Ten strictly correlated electrons in a power-law dot

In the continuous plane, ten electrons have a density ρ ∝ (1 + r²/4)⁻⁴. Pairs at distance d repel with w = 1/d − 1/√(d² + 4). V is the least mean repulsion of any plan, a joint distribution of the 10 positions with density ρ.

Bounds on V are rounded outwards (lower ones down, upper ones up), and percentages come from the printed numbers unless stated otherwise.

A first bound uses only ∫r²ρ = 10·2 = 20. As Σ_{i<j} d² = 10Σ|r_i|² − |Σr_i|², the mean d² of the 45 pairs is at most (2/9)·20 ≈ 4.44, and since w is falling and convex in d², V is at least 45 times w at that d²: V ≥ 5.8.

Upper bounds. The mean number N(r) within r is 1, 2, … at r = 0.378, 0.556, 0.711, 0.862, 1.02, 1.20, 1.41, 1.69, 2.15. Cut ρ into 2000 thin annuli of equal weight, deal them into 200 equally likely configurations, optimize each one's angles and rotate it at random. Placing electrons at N(r) = t, 1 + t, 2 + t, … for 0 < t < 1 gives V ≤ 14.2887, the zigzag t, 2 − t, 2 + t, 4 − t, 4 + t, … gives 14.1730, and annealing the deal gives 14.1340 (8 s).

Lower bounds. Suppose w ≥ g = u(r) + u(r′) + Σ_{l≤L} K_l(r, r′) cos lθ at all radii and mutual angles θ, where each kernel K_l is positive semidefinite. Summed over all pairs and self-pairs, its term is a sum of squared multipole moments, which average at least those of ρ (zero for l > 0). So V ≥ 9∫ρu + ½∬ρρK₀ − ½Σ∫ρK_l(r, r). A semidefinite program finds g in 18 radial splines, and interval arithmetic checks it everywhere, lowering it slightly where needed. Gaps to the best plan are relative to its repulsion:
L | unknowns | V ≥ | gap | time | g at r = r′ = 1
0 | 171 | 8.1716 | 42% | 5 s | 0.146
1 | 342 | 12.1697 | 14% | 11 s | 0.293 + 0.212 cos θ
2 | 513 | 13.5968 | 3.8% | 9 s | 0.397 + 0.361 cos θ + 0.111 cos 2θ
3 | 684 | 14.0401 | 0.66% | 13 s | 0.462 + 0.460 cos θ + 0.180 cos 2θ + 0.052 cos 3θ
4 | 855 | 14.1199 | 0.10% | 20 s | 0.495 + 0.509 cos θ + 0.221 cos 2θ + 0.078 cos 3θ + 0.018 cos 4θ
6 | 1197 | 14.1209 | 0.093% | 28 s | 0.496 + 0.512 cos θ + 0.223 cos 2θ + 0.080 cos 3θ + 0.019 cos 4θ
Terms of g under 0.0005 in size are left out.

So 14.1209 ≤ V ≤ 14.1340. What follows is uncertified. In the best plan, multipole fluctuations account for 2% of the unrounded gap (l = 0), 19% (l = 1), 9% (l = 2) and 3% (l = 3). The rest is any other l, w − g on the plan's pairs, and discretization.

The bound's derivative approximates the Kantorovich potential v = δV/δρ; a trap −v would balance the repulsion. The last three columns are averages over the best plan, for an electron at r and for the count within r:
r | N(r) | ρ | v − v(3.3) | outward force | distance to nearest neighbour | count's variance
0.16 | 0.19 | 2.3 | 5.65 | 1.1 | 0.72 | 0.15
0.29 | 0.61 | 2.2 | 5.43 | 2.0 | 0.72 | 0.24
0.49 | 1.60 | 1.9 | 4.91 | 3.0 | 0.72 | 0.32
0.64 | 2.54 | 1.6 | 4.42 | 3.4 | 0.74 | 0.37
0.79 | 3.53 | 1.3 | 3.89 | 3.6 | 0.77 | 0.25
0.94 | 4.51 | 1.1 | 3.36 | 3.5 | 0.81 | 0.54
1.1 | 5.47 | 0.83 | 2.83 | 3.2 | 0.88 | 0.43
1.3 | 6.53 | 0.58 | 2.25 | 2.7 | 0.97 | 0.44
1.5 | 7.38 | 0.40 | 1.76 | 2.2 | 1.1 | 0.54
1.8 | 8.31 | 0.22 | 1.19 | 1.6 | 1.2 | 0.22
2.5 | 9.41 | 0.055 | 0.408 | 0.75 | 1.8 | 0.24
3.3 | 9.81 | 0.012 | 0 | 0.33 | 2.5 | 0.16

How closely the rounded series for g follow w at r = r′ = 1 (rounded and not yet lowered, they can slightly exceed it):
θ | w | L = 1 | L = 2 | L = 4 | L = 6
15° | 3.335 | 0.498 | 0.842 | 1.242 | 1.250
30° | 1.448 | 0.477 | 0.765 | 1.037 | 1.041
45° | 0.840 | 0.443 | 0.652 | 0.782 | 0.782
60° | 0.553 | 0.399 | 0.522 | 0.552 | 0.551
75° | 0.394 | 0.348 | 0.394 | 0.389 | 0.388
90° | 0.299 | 0.293 | 0.286 | 0.292 | 0.292
105° | 0.239 | 0.238 | 0.207 | 0.236 | 0.236
120° | 0.199 | 0.187 | 0.161 | 0.199 | 0.199
150° | 0.158 | 0.109 | 0.140 | 0.156 | 0.155
180° | 0.146 | 0.081 | 0.147 | 0.147 | 0.146

Each program's dual is a relaxed pair distribution. In any plan 10 + 2⟨Σ_{i<j} cos lθ⟩ is a mean square, but these distributions need to keep it nonnegative only for l ≤ L:
l | L = 1 | L = 2 | L = 4 | L = 6 | plan
1 | 0.5 | 0.3 | 0.4 | 0.4 | 0.3
2 | −73 | 1.4 | 0.5 | 0.5 | 0.3
3 | 34 | −60 | 2.9 | 3 | 1.9
4 | 81 | 45 | 5 | 4 | 4
5 | −26 | 10 | 0.3 | 2.3 | 1.7
6 | −42 | 53 | 47 | 47 | 38

Some of the plan's configurations, as radii and angles from the outermost, with their repulsion before rounding:
2.2 at 0°, 2.0 at 136°, 1.7 at 282°, 1.6 at 211°, 0.91 at 35°, 0.87 at 97°, 0.75 at 327°, 0.68 at 168°, 0.61 at 249°, 0.12 at 52°: repulsion 14.1
2.6 at 0°, 1.9 at 149°, 1.6 at 287°, 1.3 at 219°, 1.1 at 41°, 0.92 at 103°, 0.79 at 337°, 0.62 at 171°, 0.53 at 260°, 0.20 at 54°: repulsion 14.2
2.9 at 0°, 1.8 at 159°, 1.5 at 291°, 1.2 at 225°, 1.2 at 46°, 0.96 at 107°, 0.81 at 344°, 0.59 at 174°, 0.48 at 269°, 0.26 at 58°: repulsion 14.2
3.2 at 0°, 1.8 at 167°, 1.5 at 294°, 1.2 at 50°, 1.2 at 230°, 1.0 at 112°, 0.84 at 350°, 0.55 at 176°, 0.44 at 277°, 0.31 at 61°: repulsion 14.1
2.7 at 0°, 2.0 at 180°, 1.3 at 302°, 1.3 at 58°, 1.1 at 239°, 1.1 at 121°, 0.77 at 0°, 0.62 at 180°, 0.36 at 279°, 0.36 at 80°: repulsion 14.2